²⁹Si in the d5/2–s1/2–d3/2 shell model with a surface delta force, spin 1/2

²⁹Si is modelled as six protons and seven neutrons outside an inert ¹⁶O core, in the finite basis of the orbits 0d5/2, 1s1/2 and 0d3/2 at ε = 0, 0.9 and 5.1 MeV. They interact only through the surface delta force −4πA δ(Ω₁₂), with all radial integrals set to 1 and A = 0.5 MeV for pairs of isospin 0 and 0.7 MeV for isospin 1. Bound E, the lowest of the 5,639 levels with spin I = 1/2.

Bounds are rounded outwards (lower ones down, upper ones up). Gaps come from the printed numbers, and each set of other percentages is rounded to sum to 100%, counting any unlisted rest.

Diagonal elements of the interaction V, in MeV:
d5/2–d5/2, J = 0…5: −2.10, −0.81, −0.48, −0.46, −0.20, −0.71
d5/2–s1/2, J = 2, 3: −0.40, −1.00 (T = 0) and −0.84, 0 (T = 1)
d5/2–d3/2, J = 1…4: −1.80, −0.71, −0.37, −0.71 (T = 0) and 0, −0.24, 0, −0.80 (T = 1)
s1/2–s1/2, J = 0, 1: −0.70, −0.50
s1/2–d3/2, J = 1, 2: −1.00, −0.60 (T = 0) and 0, −0.56 (T = 1)
d3/2–d3/2, J = 0…3: −1.40, −0.60, −0.28, −0.60
Between J = 0 pairs in d5/2, s1/2, d3/2, V ≈ [−2.10, −1.21, −1.71; −1.21, −0.70, −0.99; −1.71, −0.99, −1.40].

Average over all determinants of protons (d5/2)⁶, neutrons (d5/2)⁶ (s1/2)¹. Pair counts times means of the unrounded V, isospin 0 then 1, are 21·(−0.643) + 45·(−0.420) for d5/2–d5/2 and 3·(−0.750) + 9·(−0.350) for d5/2–s1/2. With Σε = 0.9, this centroid, taken without regard to spin, is −36.90.

H is the sum over 78 pairs of V + (ε₁ + ε₂)/12, whose lowest eigenvalues, with their (J, T), are at least −3.926 (0, 1), −2.710 (1, 0), −2.147 (2, 1) and −1.612 (3, 0). So E ≥ 78·(−3.926) ≥ −306.23. By Sasaki's bound one pair state holds at most (13 − 1)/2 = 6 pairs, so filling the multiplets gives E ≥ 18·(−3.926) + 18·(−2.710) + 42·(−2.147) ≥ −209.63.

Minimizing ⟨H⟩ over two-body density matrices that obey necessary conditions gives a lower bound. Coupled to good angular momentum, the matrix has 63 entries, with ⟨I²⟩ = 3/4 and ⟨T²⟩ ≥ 3/4. D, Q and G require ⟨O†O⟩ ≥ 0 for O = aa, a†a† and a†a, and T1 and T2 require ⟨O†O + OO†⟩ ≥ 0 for a†a†a† and a†a†a, in blocks labelled by the rank and isospin of O. Where a row's optimum clearly violates a block not yet imposed, one is named.
conditions | blocks, largest size | E ≥ | gap | violated eigenvalue | time
D | 10, 5 | −197.15 | 3260% | G(1, 0): −9.4 | 20 ms
DQ | 20, 5 | −139.69 | 2055% | G(1, 0): −4.5 | 50 ms
DG | 22, 8 | −46.56 | 103% | Q(3, 0): −0.14 | 80 ms
DQG | 32, 8 | −46.22 | 95% | T2(3/2, 1/2): −0.11 | 90 ms
+T1 | 45, 22 | −45.73 | 85% | T2(3/2, 1/2): −0.090 | 0.2 s
+T2 | 60, 66 | −44.17 | 52% | – | 2 s
From above, diagonalization (80,115 states, 11 s) gives −41.67. So −44.17 ≤ E ≤ −41.67 MeV, with the lower bound from the +T2 row, whose own certificate isn't printed. Gaps to that upper bound are shares of 4.77 MeV, the trial state's gain below the centroid.

In the trial state, the DQG certificate's squares make up its gap of 4.55 MeV (G 92%, Q 6%, D 2%). Of its 12 G blocks, these matter most. Listed, from unrounded values, are the lowest eigenvalue at the DQ optimum, the MeV lost if the block is dropped, its squares' value in the trial state, and the main transitions in its leading square.
block | eigenvalue | loss | value | transitions
(1, 0) | −4.50 | 9.9 | 0.38 | 41% d3/2→d5/2, 32% d3/2→d3/2, 10% s1/2→s1/2
(1, 1) | −2.09 | 3.0 | 0.76 | 53% d3/2→d5/2, 23% d5/2→d5/2, 10% d3/2→d3/2
(2, 1) | −1.09 | 2.5 | 0.56 | 30% d3/2→s1/2, 27% d3/2→d5/2, 24% s1/2→d5/2
(3, 0) | −4.02 | 2.2 | 0.85 | 30% s1/2→d5/2, 23% d5/2→s1/2, 18% d5/2→d5/2
(2, 0) | −4.25 | 1.8 | 0.60 | 43% d3/2→d5/2, 28% d3/2→s1/2, 11% s1/2→d3/2
(4, 0) | −2.00 | 0.54 | 0.25 | 86% d3/2→d5/2, 14% d5/2→d3/2
(3, 1) | −1.03 | 0.48 | 0.71 | 26% d5/2→d5/2, 23% s1/2→d5/2, 21% d3/2→d5/2
(5, 0) | −0.90 | 0.015 | 0.06 | 100% d5/2→d5/2

The orbits' occupations (uncertified), and the number of pairs in the fullest J = 0 isotriplet:
optimum | d5/2 | s1/2 | d3/2 | pairs
DQ | 6.73 | 2.00 | 4.27 | 36.18
DQG | 9.09 | 2.67 | 1.24 | 3.77
+T1 | 9.14 | 2.55 | 1.31 | 3.89
+T2 | 9.56 | 2.64 | 0.80 | 3.20
diagonalization | 10.16 | 2.25 | 0.59 | 2.93

With ⟨H⟩ ≤ −41.67 added, the last rung proves that the lowest state has, on average, 7.73 to 11.38 nucleons in d5/2, 0.98 to 3.86 in s1/2 and 0.07 to 2.41 in d3/2. So d5/2 holds at least 0.62 fewer than the 12 of simple filling.